Testing a 2-RDM bound against second-order perturbation theory: 8 electrons in 6 orbitals of disulfane with its S1–S2–H4 angle at 80°

Disulfane (H₂S₂, SMILES SS, with its heavy atoms numbered from the left), with its S1–S2–H4 angle set to 80°. Bond lengths in Å: S1–S2 2.05; S2–H4 1.34. We keep 8 electrons in 6 localized RHF/6-31G* orbitals, and freeze the other 26. Filled in the mean field: 1 = σ(S2–H4), 2 = σ(S1–S2), 3 = sp(S1), 4 = p(S2). Empty: 5 = σ*(S1–S2), 6 = σ*(S2–H4).

H = Σ h_pq E_pq + ½ Σ (pq|rs)(E_pq E_rs − δ_qr E_ps), where E_pq = a_p†a_q + b_p†b_q, and a and b annihilate up and down electrons. Our bounds are for this finite model, defined by these rounded integrals, with h_pq = h_qp, (pq|rs) = (qp|rs) = (rs|pq) and all others zero. Repulsion integrals under 6 were replaced by their mean field. All energies are in millihartree.
h11 = −3252, h22 = −3384, h33 = −2835, h44 = −2793, h55 = −2606, h66 = −2439, h12 = −195, h13 = 6, h14 = 2, h15 = 99, h16 = −162, h23 = −248, h24 = 16, h25 = 106, h26 = −70, h34 = 46, h35 = −215, h56 = 23
(11|11) = 632, (11|22) = 356, (11|33) = 217, (11|44) = 394, (11|55) = 329, (11|66) = 545, (22|22) = 560, (22|33) = 357, (22|44) = 373, (22|55) = 443, (22|66) = 340, (33|33) = 575, (33|44) = 215, (33|55) = 357, (33|66) = 210, (44|44) = 466, (44|55) = 347, (44|66) = 378, (55|55) = 404, (55|66) = 317, (66|66) = 527
(12|12) = 14, (14|14) = 26, (15|15) = 13, (16|16) = 135, (23|23) = 23, (24|24) = 22, (25|25) = 105, (26|26) = 12, (35|35) = 44, (45|45) = 17, (46|46) = 19, (56|56) = 12
(11|12) = 20, (11|13) = −14, (11|15) = −18, (11|16) = −43, (11|23) = 12, (11|25) = −70, (11|26) = 17, (11|35) = 33, (11|56) = −11, (22|12) = 23, (22|15) = −21, (22|16) = 47, (22|23) = 42, (22|26) = 21, (22|34) = −7, (22|35) = 55, (22|56) = −12, (33|12) = 8, (33|13) = 6, (33|15) = −14, (33|24) = −9, (33|25) = 101, (33|35) = −20, (33|56) = −7, (44|12) = 9, (44|13) = −6, (44|15) = −6, (44|16) = 70, (44|23) = 11, (44|25) = −83, (44|26) = 7, (44|35) = 36, (55|12) = 10, (55|15) = −11, (55|16) = 48, (55|23) = 19, (55|26) = 9, (55|35) = 28, (66|12) = 11, (66|13) = −11, (66|15) = −8, (66|16) = −58, (66|23) = 11, (66|25) = −68, (66|26) = 11, (66|35) = 31
(12|15) = −12, (12|26) = 11, (12|56) = −11, (14|24) = 7, (14|46) = 19, (15|26) = −10, (15|56) = 11, (16|25) = −30, (16|35) = 7, (23|25) = 13, (23|35) = 29, (24|45) = −16, (25|35) = −6, (26|56) = −11

To see why a bound on the energy E of the lowest singlet is loose, we weaken the correlation. Let F = Σ ε_p n_p, where ε is the diagonal of the Fock matrix, and replace H by F + λ(H − F). Does the bound get the energy right to second order in λ, and which conditions make it do so? The variational 2-RDM (two-electron reduced density matrix) lower bound, or bootstrap, is a semidefinite program. Its unknowns are the one- and two-body moments (expectation values), and it minimizes ⟨H⟩ under conditions that the true state meets. The moments that it finds, the minimizer, need not be those of any state. They can be taken real, and averaged over spin rotations. We start with the sum rules ⟨N⟩ = 8, ⟨E_pq N⟩ = 8⟨E_pq⟩ and ⟨S²⟩ = 0, and with ⟨O†O⟩ ≥ 0 for every O that removes two electrons (the P condition), adds two (Q) or moves one (G). At each step we try further conditions, shortlist them by their results, and from that list keep the cheapest that gains at least nine tenths as much as the best, as λ → 0 when we aim at weak coupling and otherwise at λ = 1. But if we aim at weak coupling and some get the second order right, we keep the cheapest of those.

For orbital 1, say, α1 = a1†a1, β1 = b1†b1, α1′ = 1 − α1, n1 = E11, m1 = 2 − n1, S1 is its spin, and z1, s1 and d1 project on zero, single and double occupation. A configuration lists the number of electrons in each orbital. The upper bound comes from a trial state, here the lowest singlet eigenvector, at −14844.985. Its main configurations, with their weights rounded down, are 222200 97.6%, 022202 0.92%, 202220 0.90%, 112211 0.14%, 220220 0.11%, 211220 0.10%. Numbers are computed in floating point unless they are called proved. Proved bounds are rounded outwards. Unproved energies and gains can be off by 1 in their last digit, as we round them so that they add up. Working uses the printed numbers, an expectation value given without working uses the unrounded moments, and a 0 may be a small number rounded.

The ε_p = h_pp + Σ_i [2(pp|ii) − (pi|pi)], summed over filled i, are −726, −711, −705, −411, 167 and 341. The mean-field determinant has ⟨H⟩ = −14817.
Second-order perturbation theory lowers the energy by λ² times the sum over excitations of a squared matrix element divided by the rise in F. That is 135²/2134 ≈ 8.54 for 11→66, 105²/1756 ≈ 6.28 for 22→55, 4(10² − (−10)·(−30) + 30²)/1945 ≈ 1.44 for 12→56, 44²/1744 ≈ 1.11 for 33→55, 17²/1156 ≈ 0.25 for 44→55, 19²/1504 ≈ 0.24 for 44→66, 4·7²/1939 ≈ 0.10 for 13→56, 13²/1786 ≈ 0.09 for 11→55 and 0.12 for the rest, which add up to 18.17.

At λ = 1, ½ and ¼, the lowest singlet's energy less the determinant's, divided by λ², is −27.985, −21.764 and −19.768. The gaps that P, Q and G leave, divided by λ², are 1.103, 0.665 and 0.566. Their limit as λ → 0 comes from another semidefinite program, for the first- and second-order changes in the moments, and is 0.500. It isn't zero, so P, Q and G get even the second-order energy wrong.

Step 1. We aim at weak coupling, and look at λ = ¼, with the lowest eigenvector there as the trial state. We show a few of the moments, rounded, in units of 10⁻⁶. We mostly pick ones that differ a lot from the trial state's, or that a test below depends on.
moment | meaning | trial state | minimizer
d5 | σ*(S1–S2) doubly occupied | 335 | 356
z1 | σ(S2–H4) empty | 302 | 320
m1n5 | holes in σ(S2–H4) times electrons in σ*(S1–S2) | 71 | 216
n5n6 | electrons in σ*(S1–S2) times electrons in σ*(S2–H4) | 56 | 245
S1·S5 | spin correlation of σ(S2–H4) and σ*(S1–S2) | 12 | 23
E52² | a pair from σ(S1–S2) to σ*(S1–S2) | −32655 | −33567
E61² | a pair from σ(S2–H4) to σ*(S2–H4) | −34567 | −35369
Against the trial state, the minimizer changes the terms of H that move no electrons by +0.037. Among the others, it saves most on moving a pair from σ(S2–H4) to σ*(S2–H4) (−0.027), then a pair from σ(S1–S2) to σ*(S1–S2) (−0.024).
With K = n5 + n6 electrons excited, ⟨K(K − 1)⟩/⟨K⟩ would be 1 for double excitations alone. It is 1.00 in the trial state and 1.29 in the minimizer, whose excitations come in larger bunches.

To leading order, a double excitation's probability is the square of its amplitude, the moment that moves two electrons from given filled to given empty spin orbitals. So the sum of those squares, divided by half the number of excited electrons, should be at most 1 to that order. It is 0.999 in the trial state and 1.033 in the minimizer, which gets more amplitude than it pays for in excited electrons.

To find the numbered tests, we scan thousands of simple inequalities at the minimizer, and pick a few that it breaks, favouring short ones with a large estimated gain.

Erdahl's T2 condition is ⟨O†O + OO†⟩ ≥ 0 for any sum O of products of a creator followed by two annihilators. The three-body terms cancel.
(1) This tests the amplitude for moving two electrons from σ(S2–H4) and σ*(S1–S2) to σ(S1–S2) and σ*(S2–H4) with the T2 operators u = b5†a2a5, v = b5†a1a6 and w = b6†a1a5, writing (u,v) for ⟨u†v + vu†⟩.
(u,u) = ⟨α2α5β5′ + α2′α5′β5⟩ = ⟨½ n5 − d5 + ⅔ S2·S5⟩ = ½(750) − 356 + ⅔(−26) ≈ 1.7
(v,v) = ⟨α1β5′α6 + α1′β5α6′⟩ = ⟨½ n6 + ¼ m1n5 − ¼ m1n6 − ¼ n5n6 + ⅓ S1·S5 + ⅓ S1·S6 + ⅓ S5·S6⟩ = ½(699) + ¼(216) − ¼(1316) − ¼(245) + ⅓(23) + ⅓(−28) + ⅓(−23) ≈ 3.9
(w,w) = ⟨α1α5β6′ + α1′α5′β6⟩ = ⟨½ n5 − ¼ m1n5 + ¼ m1n6 − ¼ n5n6 + ⅓ S1·S5 + ⅓ S1·S6 + ⅓ S5·S6⟩ = ½(750) − ¼(216) + ¼(1316) − ¼(245) + ⅓(23) + ⅓(−28) + ⅓(−23) ≈ 579
(u,v) = ⟨a1†a6†a5a2⟩ = ⟨⅙ E12E65 − ⅙ E62E15⟩ = ⅙(36) − ⅙(36) = 0
(u,w) = ⟨−a2†b6†b5a1⟩ = ⟨−⅓ E21E65 − ⅙ E61E25⟩ = −⅓(481) − ⅙(−443) = −86.5
(v,w) = ⟨−a6†b6†b5a5⟩ = ⟨−½ E65²⟩ = −½(191) = −95.5
For O = 4u + 3v + w, (O,O) = 16(1.7) + 9(3.9) + 579 + 24(0) + 8(−86.5) + 6(−95.5) ≈ −624, which is impossible. The trial state gives 188.

(2) The spin of σ*(S1–S2) can couple to σ(S2–H4) only while that holds one electron, and S1·S5 is −¾ in a singlet and ¼ in a triplet. So S1·S5 ≤ ¼ s1.
⟨¼ s1 − S1·S5⟩ = ¼(37) − 23 = −13.75, which is impossible. The trial state gives 2.4. Mixing in 13.75/16.15 ≈ 85% of the trial state would repair it, so alone it can close at most that much of the gap.

T1 is like T2, but for products of three annihilators. T2′ extends T2 by letting each of its two squares add its own single annihilators, on any of the same orbitals, to O. Braces limit O to some orbitals. Three sets in braces give the orbitals for each of O's three factors. Doublet or quartet limits O to that spin. We can ask that a few orbitals have a positive reduced density matrix, with only the electron numbers and spins that the other orbitals can complete. Its higher moments are new unknowns, shared with any other condition on those orbitals.
A condition's cost is its number of Lagrange multipliers: one for an equation or inequality, and r(r + 1)/2 for each spin block with r rows, which makes 2034 for P, Q and G.
Several candidates are chosen in advance, with each factor on all the filled or all the empty orbitals. They include two blocks of T2′ that we already expect, together, to get the second order right. To search for good orbitals for another condition, we estimate the gains of many choices at the λ that we look at, solve with up to three of the most promising, and list the best at that λ. Other candidates may just take the orbitals of a numbered test. In all we solve with 19 conditions, and list 13.
condition | cost | gap/λ² at 1 | at ½ | at ¼ | as λ → 0
(2) alone | 1 | 1.103 | 0.660 | 0.563 | 0.499
T1 on {1,2,3,4}{5,6}{5,6} | 146 | 0.978 | 0.559 | 0.488 | 0.443
T2 on {1,2,3,4}†{5,6}{5,6} | 146 | 1.103 | 0.665 | 0.566 | 0.500
T2 on {5,6}†{1,2}{5,6} | 172 | 0.715 | 0.218 | 0.141 | 0.112
density matrices of {1,2,5}, {1,2,6}, {1,3,6} and {1,5,6} | 364 | 0.523 | 0.143 | 0.064 | 0.021
T2′ on {1,2,3,4}†{5,6}{5,6} | 416 | 0.644 | 0.200 | 0.114 | 0.067
T2 on {5,6}†{1,2,3,4}{5,6} | 664 | 0.667 | 0.170 | 0.088 | 0.060
T1 on {1,2,3,5,6} | 875 | 0.725 | 0.374 | 0.319 | 0.284
T2′ on {5,6}†{1,2,3,4}{1,2,3,4} | 1068 | 0.793 | 0.267 | 0.164 | 0.119
quartet T2 on {1,2,3,5,6} | 1275 | 0.124 | 0.020 | 0.005 | 0.002
T2′ on {1,2,3,4}†{5,6}{5,6} plus T2′ on {5,6}†{1,2,3,4}{1,2,3,4} | 1484 | 0.613 | 0.168 | 0.066 | 0.000
T2′ on {1,2,5,6}†{1,2}{1,5,6} | 1588 | 0.347 | 0.079 | 0.043 | 0.032
doublet T1 | 2485 | 0.349 | 0.143 | 0.115 | 0.104
The cheapest that gets the second order right, to these digits, is T2′ on {1,2,3,4}†{5,6}{5,6} plus T2′ on {5,6}†{1,2,3,4}{1,2,3,4}. We keep T2′ on {1,2,3,4}†{5,6}{5,6} plus T2′ on {5,6}†{1,2,3,4}{1,2,3,4}.

Step 2. We aim at full strength, and look at λ = 1. The unit is now 10⁻⁵.
moment | meaning | trial state | minimizer
m1n5 | holes in σ(S2–H4) times electrons in σ*(S1–S2) | 310 | 944
m1n6 | holes in σ(S2–H4) times electrons in σ*(S2–H4) | 3933 | 4116
n5n6 | electrons in σ*(S1–S2) times electrons in σ*(S2–H4) | 218 | 981
E41² | a pair from σ(S2–H4) to p(S2) | 347 | 543
E51E62 | electrons from σ(S2–H4) to σ*(S1–S2) and from σ(S1–S2) to σ*(S2–H4) | 994 | 1516
Against the trial state, the minimizer changes the terms of H that move no electrons by +1.19. Among the others, it saves most on moving two electrons from σ(S2–H4) and σ(S1–S2) to σ*(S1–S2) and σ*(S2–H4) (−0.37), then a pair from p(S2) to σ*(S2–H4) (−0.32), then an electron from σ(S2–H4) to σ*(S2–H4) (−0.29).
⟨K(K − 1)⟩/⟨K⟩ is 1.33, against 1.02 in the trial state.

(3) This tests the amplitude for moving two electrons from σ(S2–H4) and σ*(S1–S2) to σ(S1–S2) and σ*(S2–H4) with the T2 operators u = E56a1, v = E21a1 and w = E65a1.
(u,u) = ⟨n6 + ½ m1n5 − ½ m1n6 − ½ n5n6 − 2 S5·S6⟩ = 334
(v,v) = ⟨½ m2 + z1 − ½ m1m2⟩ = 1805
(w,w) = ⟨n5 − ½ m1n5 + ½ m1n6 − ½ n5n6 − 2 S5·S6⟩ = 4052
(u,v) = ⟨½ E21E65⟩ = 799
(u,w) = ⟨E65²⟩ = 559
(v,w) = ⟨½ E12E65⟩ = 65
For O = 7u − 3v − w, (O,O) = 49(334) + 9(1805) + 4052 − 42(799) − 14(559) + 6(65) = −4331, which is impossible. The trial state gives 6443.

(4) This tests the amplitude for moving a pair from σ(S2–H4) to p(S2) with the T1 operators u = a1b1a6, v = a1a6b6 and w = a4b4a6.
(u,u) = ⟨α1β1α6 + α1′β1′α6′⟩ = ⟨½ n6 + z1 − ½ m1n6⟩ = ½(2244) + 964 − ½(4116) = 28
(v,v) = ⟨α1α6β6 + α1′α6′β6′⟩ = ⟨½ m1 + d6 − ½ m1n6⟩ = ½(2152) + 1053 − ½(4116) = 71
(w,w) = ⟨α4β4α6 + α4′β4′α6′⟩ = ⟨½ n6 + z4 − ½ m4n6⟩ = ½(2244) + 135 − ½(351) = 1081.5
(u,v) = ⟨b6†b1α1′ − b6†b1α6⟩ = ⟨−½ E61n6 + ½ E61m1⟩ = −½(111) + ½(34) = −38.5
(u,w) = ⟨a4†b4†b1a1⟩ = ⟨½ E41²⟩ = ½(543) = 271.5
(v,w) = ⟨−a1†b6†b4a4⟩ = ⟨−½ E14E64⟩ = −½(−12) = 6
For O = 5u + 2v − w, (O,O) = 25(28) + 4(71) + 1081.5 + 20(−38.5) − 10(271.5) − 4(6) = −1443.5, which is impossible. The trial state gives 565.

We solve with 10 conditions, and list 8.
condition | cost | gap/λ² at 1 | at ½ | at ¼ | as λ → 0
density matrix of {1,4,6} | 91 | 0.497 | 0.120 | 0.045 | 0.000
T2 on {2,5,6}†{1}{1,5,6} | 141 | 0.548 | 0.131 | 0.050 | 0.000
T1 on {1,2,3,4}{5,6}{5,6} | 146 | 0.603 | 0.163 | 0.063 | 0.000
T2 on {5,6}†{1,2,3,4}{5,6} | 664 | 0.514 | 0.112 | 0.041 | 0.000
density matrices of {1,2,4,6} and {1,2,5,6} | 1014 | 0.062 | 0.013 | 0.004 | 0.000
T2 on {1,2,5,6} | 2380 | 0.255 | 0.046 | 0.016 | 0.000
T2 on {1,2,3,4}†{1,2,3,4}{5,6} | 2608 | 0.527 | 0.100 | 0.023 | 0.000
T2′ on {1,2,5,6} | 2928 | 0.222 | 0.040 | 0.014 | 0.000
We keep the density matrices of {1,2,4,6} and {1,2,5,6}.

At λ = 1 the gap is now 0.062, and the error in the second-order energy has gone from 0.500 to 0.000. Leaving out each addition in turn would lose 0.004 and 0.551 at λ = 1. For comparison, P, Q and G would leave 0.349 with all of T1 at a cost of 2695, or 0.003 with all of T2′ at a cost of 30201.

For the conditions that we kept, the Lagrange multipliers write H as a constant plus terms with nonnegative expectation values (a sum-of-squares certificate, too long to print). Rounding them and the trial state, checking in exact arithmetic and rounding the result outwards proves −14845.047 ≤ E ≤ −14844.985.
Evaluating the certificate in the trial state shows where the remaining gap is, rounded so as to add up: 0.001 in P, 0.010 in Q, 0.041 in G, 0.002 in T2′ on {1,2,3,4}†{5,6}{5,6} plus T2′ on {5,6}†{1,2,3,4}{1,2,3,4} and 0.008 in the density matrices of {1,2,4,6} and {1,2,5,6}.